The minimal polynomial of the XY model in a field on a single bond

Each site has a spin ½ with Pauli matrices X, Y, Z, and a string is a product of these. Without writing a matrix, find the lowest eigenvalue E₀ of
  (a) H = 3X₁X₂ + 2Y₁Y₂ − Z₁ − Z₂
  (b) H = 2X₁X₂ + 4Y₁Y₂ − 3Z₁ − 3Z₂
  (c) H = 2X₁X₂ + Y₁Y₂ − 2Z₁ − 2Z₂
  (d) H = 2X₁X₂ + 2Y₁Y₂ − Z₁ − Z₂

(a) In H², only commuting pairs leave cross terms:
  2(3X₁X₂)(2Y₁Y₂) = −12Z₁Z₂
  2(−Z₁)(−Z₂) = 2Z₁Z₂
Multiplying on,
  H² = 15 − 10Z₁Z₂
  H³ = 65X₁X₂ + 60Y₁Y₂ − 5Z₁ − 5Z₂
  H⁴ = 325 − 300Z₁Z₂

Try H⁴ = a + bH + cH² + dH³. Four of the coefficients require
  Z₁Z₂: −10c = −300
  constant: a + 15c = 325
  X₁X₂: 3b + 65d = 0
  Y₁Y₂: 2b + 60d = 0
The only solution is a = −125, b = 0, c = 30, d = 0, and it fits every string. No lower degree works, so the eigenvalues are exactly the roots of x⁴ − 30x² + 125 = (x − 5)(x + 5)(x² − 5). The factor x² − 5 first vanishes at −√5 ≈ −2.24. The lowest root is −5.

Dividing out that root leaves q(x) = x³ − 5x² − 5x + 25, with q(E₀) = −200, and the projector on the lowest level is
  q(H)/q(E₀) = (1/4)[1 − X₁X₂ − Y₁Y₂ − Z₁Z₂].
Its trace is 4·(1/4) = 1, the number of ground states, and each coefficient in the bracket is that string's mean over them. As a check, ⟨H⟩ = 3·(−1) + 2·(−1) = −5.

(b) The cross terms are
  2(2X₁X₂)(4Y₁Y₂) = −16Z₁Z₂
  2(−3Z₁)(−3Z₂) = 18Z₁Z₂
Multiplying on,
  H² = 38 + 2Z₁Z₂
  H³ = 68X₁X₂ + 148Y₁Y₂ − 120Z₁ − 120Z₂
  H⁴ = 1448 + 152Z₁Z₂

Try H⁴ = a + bH + cH² + dH³. Four of the coefficients require
  Z₁Z₂: 2c = 152
  constant: a + 38c = 1448
  X₁X₂: 2b + 68d = 0
  Y₁Y₂: 4b + 148d = 0
The only solution is a = −1440, b = 0, c = 76, d = 0, which fits every string and gives x⁴ − 76x² + 1440 = (x − 6)(x + 6)(x² − 40). The lowest root is −2√10 ≈ −6.3246.

Now q(x) = x³ − 2√10 x² − 36x + 72√10, with q(E₀) = −16√10, and
  q(H)/q(E₀) = (1/4)[1 + (√10/10)X₁X₂ − (√10/10)Y₁Y₂ + (3√10/10)Z₁ + (3√10/10)Z₂ + Z₁Z₂].
Its trace is 4·(1/4) = 1. As a check, ⟨H⟩ = 2·(√10/10) + 4·(−√10/10) − 3·(3√10/10) − 3·(3√10/10) = −2√10.

(c) The cross terms are
  2(2X₁X₂)(Y₁Y₂) = −4Z₁Z₂
  2(−2Z₁)(−2Z₂) = 8Z₁Z₂
Multiplying on,
  H² = 13 + 4Z₁Z₂
  H³ = 22X₁X₂ + 5Y₁Y₂ − 34Z₁ − 34Z₂
  H⁴ = 185 + 104Z₁Z₂

Try H⁴ = a + bH + cH² + dH³. Four of the coefficients require
  Z₁Z₂: 4c = 104
  constant: a + 13c = 185
  X₁X₂: 2b + 22d = 0
  Y₁Y₂: b + 5d = 0
The only solution is a = −153, b = 0, c = 26, d = 0, which fits every string and gives x⁴ − 26x² + 153 = (x − 3)(x + 3)(x² − 17). The lowest root is −√17 ≈ −4.1231.

Now q(x) = x³ − √17 x² − 9x + 9√17, with q(E₀) = −16√17, and
  q(H)/q(E₀) = (1/4)[1 − (√17/17)X₁X₂ + (√17/17)Y₁Y₂ + (4√17/17)Z₁ + (4√17/17)Z₂ + Z₁Z₂].
Its trace is 4·(1/4) = 1. As a check, ⟨H⟩ = 2·(−√17/17) + √17/17 − 2·(4√17/17) − 2·(4√17/17) = −√17.

(d) The cross terms are
  2(2X₁X₂)(2Y₁Y₂) = −8Z₁Z₂
  2(−Z₁)(−Z₂) = 2Z₁Z₂
Multiplying on,
  H² = 10 − 6Z₁Z₂
  H³ = 32X₁X₂ + 32Y₁Y₂ − 4Z₁ − 4Z₂
  H⁴ = 136 − 120Z₁Z₂

Try H⁴ = a + bH + cH² + dH³. Four of the coefficients require
  Z₁Z₂: −6c = −120
  constant: a + 10c = 136
  X₁X₂: 2b + 32d = 0
  Z₁: −b − 4d = 0
The only solution is a = −64, b = 0, c = 20, d = 0, which fits every string and gives x⁴ − 20x² + 64 = (x − 4)(x − 2)(x + 2)(x + 4). The lowest root is −4.

Now q(x) = x³ − 4x² − 4x + 16, with q(E₀) = −96, and
  q(H)/q(E₀) = (1/4)[1 − X₁X₂ − Y₁Y₂ − Z₁Z₂].
Its trace is 4·(1/4) = 1. As a check, ⟨H⟩ = 2·(−1) + 2·(−1) = −4.